Bottom of the lowest band, from local energies, in an orthorhombic lattice with space group Pbcn

A particle in the infinite continuum has H = −∇² + V, where

V = 0.5 C₁ − C₂ + 0.6 C₃
C₁ = cos x cos y
C₂ = cos x sin y sin z
C₃ = sin x sin 2y cos z

The coordinates are the phases bᵢ·r of the cell's reciprocal basis, so ∇² = ∂x² + 1.5∂y² + 2∂z², with energies in units of ħ²b₁²/2m. Reciprocal vectors G = (h, j, l) have integer entries, and |G|² = h² + 1.5j² + 2l². Bound the least energy E₀, which is measured from V's mean.

Bounds and percentage ranges are rounded outwards (lower limits down, upper ones up). Percentages come from the printed numbers.

Term by term V ≥ −(0.5×1 + 1×1 + 0.6×1) = −2.1, and subdividing the cell proves V ≥ v = −1.12. To improve on E₀ ≥ −1.12, write H = (∇ + ∇S)†·(∇ + ∇S) + ε, with S real and periodic. Here ε = V + ∇²S − |∇S|² is the local energy of exp(−S). The first term is nonnegative and annihilates exp(−S), so min ε ≤ E₀ ≤ max ε (Barta).

Build S from C₁, C₂ and C₃. Each symmetrized wave C below has −∇²C = tC, so its coefficient in ∇Cᵢ·∇Cⱼ is that in CᵢCⱼ times (tᵢ + tⱼ − t)/2.

wave | t | size at most
C₁ | 2.5 | 1
C₂ | 4.5 | 1
C₃ | 9 | 1
C₄ = cos 2x | 4 | 1
C₅ = cos 2y | 6 | 1
C₆ = sin 2x sin y cos z | 7.5 | 1
C₇ = sin 2y sin z | 8 | 1
C₈ = cos 2z | 8 | 1
C₉ = cos 2x cos 2y | 10 | 1
C₁₀ = cos 2x sin 2y sin z | 12 | 1
C₁₁ = cos 2x cos 2z | 12 | 1
C₁₂ = sin 2x cos y sin 2z | 13.5 | 1
C₁₃ = cos 2y cos 2z | 14 | 1
C₁₄ = cos 2x cos 2y cos 2z | 18 | 1
C₁₅ = sin 2x sin 3y cos z | 19.5 | 1
C₁₆ = cos 4y | 24 | 1
C₁₇ = sin 2x cos 3y sin 2z | 25.5 | 1
C₁₈ = cos 2x cos 4y | 28 | 1
C₁₉ = cos 4y cos 2z | 32 | 1
C₂₀ = cos 2x cos 4y cos 2z | 36 | 1

C₁² = 1/4 + (1/4) C₄ + (1/4) C₅ + (1/4) C₉, so |∇C₁|² = 5/8 + (1/8) C₄ − (1/8) C₅ − (5/8) C₉
C₁C₂ = (1/4) C₇ + (1/4) C₁₀, so ∇C₁·∇C₂ = −(1/8) C₇ − (5/8) C₁₀
C₁C₃ = (1/4) C₆ + (1/4) C₁₅, so ∇C₁·∇C₃ = (1/2) C₆ − C₁₅
C₂² = 1/8 + (1/8) C₄ − (1/8) C₅ − (1/8) C₈ − (1/8) C₉ − (1/8) C₁₁ + (1/8) C₁₃ + (1/8) C₁₄, so |∇C₂|² = 9/16 + (5/16) C₄ − (3/16) C₅ − (1/16) C₈ + (1/16) C₉ + (3/16) C₁₁ − (5/16) C₁₃ − (9/16) C₁₄
C₂C₃ = (1/8) C₁₂ − (1/8) C₁₇, so ∇C₂·∇C₃ = (3/4) C₁₇
C₃² = 1/8 − (1/8) C₄ + (1/8) C₈ − (1/8) C₁₁ − (1/8) C₁₆ + (1/8) C₁₈ − (1/8) C₁₉ + (1/8) C₂₀, so |∇C₃|² = 9/8 − (7/8) C₄ + (5/8) C₈ − (3/8) C₁₁ + (3/8) C₁₆ − (5/8) C₁₈ + (7/8) C₁₉ − (9/8) C₂₀

For S = s₁C₁ + s₂C₂ + s₃C₃, ε has mean −0.625 s₁² − 0.5625 s₂² − 1.125 s₃², and its terms include C₁ times 0.5 − 2.5 s₁, C₂ times −1 − 4.5 s₂ and C₃ times 0.6 − 9 s₃.

The coefficients 0.2, −2/9 and 1/15 would make ∇²S cancel V. Tuned for a term-by-term estimate, S = 0.2 C₁ − 0.22 C₂ + 0.067 C₃ gives
ε = −0.057275125 − 0.01 C₂ − 0.003 C₃ − 0.016197125 C₄ + 0.014075 C₅ − 0.0134 C₆ − 0.011 C₇ + 0.000219375 C₈ + 0.021975 C₉ − 0.055 C₁₀ − 0.007391625 C₁₁ + 0.015125 C₁₃ + 0.027225 C₁₄ + 0.0268 C₁₅ − 0.001683375 C₁₆ + 0.02211 C₁₇ + 0.002805625 C₁₈ − 0.003927875 C₁₉ + 0.005050125 C₂₀.
The waves add up to at most 0.25699 in size, so E₀ ≥ −0.3143.

Tuned for the true minimum, S = 0.17 C₁ − 0.21 C₂ + 0.07 C₃ gives
ε = −0.04838125 + 0.075 C₁ − 0.055 C₂ − 0.03 C₃ − 0.01310625 C₄ + 0.01188125 C₅ − 0.0119 C₆ − 0.008925 C₇ − 0.00030625 C₈ + 0.01530625 C₉ − 0.044625 C₁₀ − 0.00643125 C₁₁ + 0.01378125 C₁₃ + 0.02480625 C₁₄ + 0.0238 C₁₅ − 0.0018375 C₁₆ + 0.02205 C₁₇ + 0.0030625 C₁₈ − 0.0042875 C₁₉ + 0.0055125 C₂₀.
At (0, π, π/2), ε ≈ −0.1412, and subdivision proves −0.1507 ≤ ε ≤ 0.091 everywhere.

Since min ε is concave in S, it can be maximized numerically, and then proved by subdivision. The listed waves join S in order of their terms' sizes in the last ε above. The shortfall is measured from the upper end of −0.057471 ≤ E₀ ≤ −0.057470, which Ritz's method and a Schur complement give in 448 fully symmetric functions (the ground state is positive, so it has that symmetry).

waves in S | rounded coefficients of C₁, C₂, C₃ | E₀ ≥ | relative shortfall | time
C₁, C₂ and C₃ | 0.17, −0.21, 0.069 | −0.1507 | 162% | 0.2 s
+ C₁₀, C₁₄ | 0.17, −0.22, 0.067 | −0.1214 | 111% | 0.4 s
+ C₉, C₁₅, C₁₇ | 0.19, −0.22, 0.067 | −0.0913 | 59% | 1.5 s
+ C₄, C₅, C₆, C₇, C₁₃ | 0.19, −0.22, 0.066 | −0.0695 | 21% | 3.5 s
+ C₈, C₁₁, C₁₂, C₁₆, C₁₈, C₁₉, C₂₀ | 0.20, −0.22, 0.066 | −0.0629 | 9.4% | 0.7 s
+ 20 more from the previous row's ε | 0.20, −0.22, 0.066 | −0.05837 | 1.6% | 1.3 s

The dual of the first row minimizes the energy over densities subject only to the uncertainty relation ⟨−∇²⟩ ≥ (25/16) ⟨C₁⟩²/⟨5/8 + (1/8) C₄ − (1/8) C₅ − (5/8) C₉⟩ and those for other mixtures of C₁, C₂ and C₃. These means are uncertified:

mean of | relaxed density | ground state
C₁ | −0.20 | −0.10
C₂ | 0.16 | 0.06
C₃ | −0.027 | −0.016
−∇² | 0.13 | 0.057

Second-order perturbation theory gives −0.5²×(1/4)/2.5 − 1²×(1/8)/4.5 − 0.6²×(1/8)/9 ≈ −0.057778, which is provably too low, by 0.53% to 0.54% of |E₀|.